Three polarized electrons on a sphere around a monopole

Three polarized electrons move on a continuous sphere of radius R = 1 bohr, pierced evenly by six flux quanta (all Landau levels, no Zeeman term). In units of R and ħ²/mR², and with kinetic momenta π, H = Σ½πᵢ² + ΣV over three pairs, with V = 1/r along the chord r. E is the lowest level with L = 6.

Bounds are rounded outwards (lower ones down, upper ones up). Gaps come from the printed numbers.

Shells l = 3, 4, 5, 6, … have energies 1.5, 5.5, 10.5, 16.5, … This symmetry first occurs in the configuration (3)³, and has 1, 2, 3, 3, 1, 7, 3, … multiplets at kinetic energies 4.5, 8.5, 12.5, 13.5, 16.5, 17.5, 19.5, … So r ≤ 2 gives E ≥ 4.5 + 3 × 0.5 = 6.

In Legendre polynomials 1/r = ΣPₖ and r = 4/3 − (4/5)P₁ − (4/21)P₂ − (4/45)P₃ − (4/77)P₄ − … By exchange symmetry and angular momentum J, that state and the first of some other symmetries have these numbers of pairs.
pair | J | ⟨1/r⟩ = ⟨P₀⟩ + ⟨P₁⟩ + … | ⟨r⟩ | L = 6 | L = 4 | L = 3 | L = 2
(3)², antisymmetric | 1 | 1 − 11/16 + 5/16 − 1/12 + 1/132 + … = 315/572 | 119/65 | 0 | 11/14 | 3/14 | 9/7
(3)², antisymmetric | 3 | 1 − 3/8 − 5/72 + 1/12 − 1/132 + … = 1615/2574 | 1.6397 | 2/3 | 2/3 | 2 | 2/3
(3)², antisymmetric | 5 | 1 + 3/16 − 25/144 − 1/12 − 17/1452 + … ≈ 0.91833 | 1.2244 | 7/3 | 65/42 | 11/14 | 22/21
For L = 6, first order is 4.5 + 1 × (0.4183 + 2.1428), so E ≤ 7.062. Bazley's V ≥ Π(ΠV⁻¹Π)⁻¹Π, with Π projecting on this configuration, puts 1/⟨r⟩ for ⟨1/r⟩, giving 4.5 + 1 × (0.4066 + 1.9057) ≈ 6.812. The untouched levels start at 8.5, so E ≥ 6.812.

Projecting V + c on all products under a kinetic cut leaves the others above cut − 3c. For example 1/(V + 16.4) ≈ 0.0577 − 0.00284P₁ − 0.00251P₂ − 0.00226P₃ − … Against Rayleigh–Ritz there, relative to the Coulomb shift 2.50:
cut | multiplets | c | lower | upper | gap | time
12.5 | 3 | 1.8 | 6.971 | 7.017 | 1.8% | 20 ms
16.5 | 9 | 3.1 | 6.991 | 7.010 | 0.76% | 40 ms
21.5 | 20 | 4.8 | 6.9980 | 7.0068 | 0.35% | 80 ms
28.5 | 46 | 7.1 | 7.0009 | 7.0058 | 0.20% | 0.14 s
39.5 | 103 | 10.8 | 7.0029 | 7.0051 | 0.088% | 0.45 s
56.5 | 215 | 16.4 | 7.0037 | 7.0048 | 0.044% | 9.6 s (with set-up for all rows)
At the last cut c = 0 would give 6.9993. Altogether 7.0037 ≤ E ≤ 7.0048. In the trial state's main configurations, the projected (and trial) state has weight 0.989 (0.989) in (3)³ and 0.010 (0.010) in (3)²(4), and its pairs average P₁ ≈ 0.012 (0.012), P₂ ≈ −0.157 (−0.157) and P₃ ≈ −0.036 (−0.036).

The same method encloses those other symmetries' lowest levels.
symmetry | first in | first order | lowest level | against E
L = 4 | (3)³ | 4.5 + 1 × (0.4327 + 0.4183 + 1.4212) ≈ 6.772 | [6.7425, 6.7437] | 0.2600 to 0.2623 below
L = 3 | (3)³ | 4.5 + 1 × (0.1180 + 1.2549 + 0.7215) ≈ 6.594 | [6.57461, 6.57533] | 0.42837 to 0.43019 below
L = 2 | (3)³ | 4.5 + 1 × (0.7080 + 0.4183 + 0.9621) ≈ 6.588 | [6.56819, 6.56916] | 0.43454 to 0.43661 below